Cutting a 10-site piece of the triangular lattice into fragments: lower bounds in the Hubbard model

The sites, with one orbital each, lie on a triangular grid:

   1       2
 3   4   5   6
       7   8   9
            10

The 16 nearest-neighbour bonds are 3–4–5–6, 7–8–9–10, 1–3, 1–4, 2–5, 2–6, 4–7, 5–7, 5–8, 6–8, 6–9 and 8–10. The Hamiltonian is H = −t Σ hᵢⱼ + U Σ nᵢ↑nᵢ↓, where hᵢⱼ = Σσ (c†ᵢσ cⱼσ + h.c.) hops along a bond. Here t = −1 and U = 6, so energies are in units of |t|.

We bound E₀, the lowest energy of this finite lattice model with nine electrons, using interacting pieces of at most six sites.

Bounds are rounded outwards (lower ones down, upper ones up, after a tiny safety margin that can shift even round values), unless marked “about”. Gaps and percentages come from the printed numbers.

From above, the best determinant found gives −5.354 and a Lanczos vector of spin 1/2 over 52,920 determinants gives E₀ ≤ −6.580, with a hopping energy of −9.39. For a lower bound, put xᵢ = nᵢ − 1 and qᵢ = xᵢ²/2. Since Σxᵢ = −1, the on-site terms equal 6Σqᵢ − 3, and any multiple μ(Σxᵢ + 1) can be subtracted. If H is cut into pieces, E₀ is at least the sum of their lowest eigenvalues, each taken over all electron numbers N and spins S (Anderson's bound).

Start with the bonds. Each term is shared equally among those of the 16 pieces that contain it. Here μ = −3.6, which leaves a constant of 0.6. Like pieces share a row.

piece | how many | N, S | energy ≥
h₁₃ + 3(q₁ + q₃) + 1.8(x₁ + x₃) | 1 | 1, 1/2 | −1.301
h₁₄ + 3q₁ + 1.5q₄ + 1.8x₁ + 0.9x₄ | 3 | 2, 0 | −1.232
h₂₅ + 3q₂ + 1.2q₅ + 1.8x₂ + 0.72x₅ | 2 | 2, 0 | −1.306
h₄₅ + 1.5q₄ + 1.2q₅ + 0.9x₄ + 0.72x₅ | 3 | 2, 0 | −1.440
h₄₇ + 1.5q₄ + 2q₇ + 0.9x₄ + 1.2x₇ | 2 | 2, 0 | −1.317
h₅₇ + 1.2q₅ + 2q₇ + 0.72x₅ + 1.2x₇ | 3 | 2, 0 | −1.379
h₅₈ + 1.2(q₅ + q₈) + 0.72(x₅ + x₈) | 1 | 2, 0 | −1.489
h₉,₁₀ + 2q₉ + 3q₁₀ + 1.2x₉ + 1.8x₁₀ | 1 | 1, 1/2 | −1.252

So E₀ ≥ 0.6 − 1.301 − 3×1.232 − 2×1.306 − 3×1.440 − 2×1.317 − 3×1.379 − 1.489 − 1.252 = −20.841. The pieces' ground states disagree: ⟨q₁⟩ is 0.144 in {1, 4} but 0.250 in {1, 3} (the symmetry-averaged trial state has 0.072). Moving a little of a term to the piece where it contributes the higher energy raises the sum.

The next table tunes the shares, then adds a free-electron piece that spans the whole graph (its minimum is −Σ|one-electron levels|), and then lets overlapping pieces trade terms Sᵢ·Sⱼ, xᵢxⱼ and longer hops that cancel in the sum. Each entry has its own tuned μ. A piece that lies inside a larger one is dropped.

pieces | how many | sites in each | equal | tuned | free piece | trades | gap/hopping energy | seconds
bonds | 16 | 2 | −20.79 | −20.44 | −11.87 | −11.87 | 56% | 1.5
stars (a site and its neighbours) | 4 | 5–6 | −8.10 | −7.31 | −7.31 | −7.24 | 7.0% | 11
connected triples | 28 | 3 | −13.48 | −9.28 | −9.02 | −8.99 | 26% | 8.1
triangles | 7 | 3 | −10.00 | −9.31 | −9.02 | −9.00 | 26% | 1.2
connected sets of four | 46 | 4 | −12.67 | −7.87 | −7.87 | −7.81 | 13% | 53
fused triangles (joined in pairs where they share a bond) | 6 | 3–4 | −9.12 | −8.02 | −8.02 | −7.99 | 15% | 1.3

For the stars, the three steps remove 52%, 0% and 5% of the equal shares' gap. Without the free piece, the tuned bonds do worse than simply dropping U, which gives about −13.47.

Here is a whole certificate on the stars, with the shares from the column “tuned” rounded. Here μ = −1.5, which leaves a constant of −1.5. A piece's slack is its mean in the trial state less its bound.

piece | copies | N, S | energy ≥ | slack
h₁₃ + h₁₄ + h₃₄ + 0.32(h₄₅ + h₄₇) + 0.03h₅₇ + 6(q₁ + q₃) + 4.29q₄ + 0.33q₅ + 0.51q₇ + 1.5(x₁ + x₃) + 1.08x₄ + 0.02x₅ + 0.07x₇ | 1 | 4, 0 | −1.270 | 0.086
0.96h₂₅ + 0.92h₂₆ + 0.68(h₄₅ + h₄₇) + 0.76h₅₆ + 0.89h₅₇ + 0.65h₅₈ + 0.25h₆₈ + 0.57h₇₈ + 5.6q₂ + 1.71q₄ + 4.95q₅ + 2.31q₆ + 4.54q₇ + 1.37q₈ + 1.4x₂ + 0.42x₄ + 1.39x₅ + 0.74x₆ + 1.2x₇ + 0.34x₈ | 1 | 6, 0 | −2.443 | 0.383
0.04h₂₅ + 0.08h₂₆ + 0.06(h₅₆ + h₆₉) + 0.01h₅₈ + 0.02(h₆₈ + h₈₉) + 0.4q₂ + 0.1q₅ + 0.54q₆ + 0.02q₈ + 0.2q₉ + 0.1x₂ + 0.03x₅ + 0.13x₆ + 0.01x₈ + 0.05x₉ | 1 | 4, 0 | −0.109 | 0.024
0.18h₅₆ + 0.08h₅₇ + 0.34h₅₈ + 0.73h₆₈ + 0.94h₆₉ + 0.43h₇₈ + 0.98h₈₉ + h₈,₁₀ + h₉,₁₀ + 0.62q₅ + 3.15q₆ + 0.95q₇ + 4.61q₈ + 5.8q₉ + 6q₁₀ + 0.06x₅ + 0.63x₆ + 0.23x₇ + 1.15x₈ + 1.45x₉ + 1.5x₁₀ | 1 | 6, 0 | −1.990 | 0.238

So E₀ ≥ −1.5 − 1.270 − 2.443 − 0.109 − 1.990 = −7.312. The slacks add up to 0.731, which is this certificate's gap up to rounding, and 52% of that lies in the piece on {2, 4, 5, 6, 7, 8}. The best entry in the table of all the cuts gives −7.24 ≤ E₀ ≤ −6.580.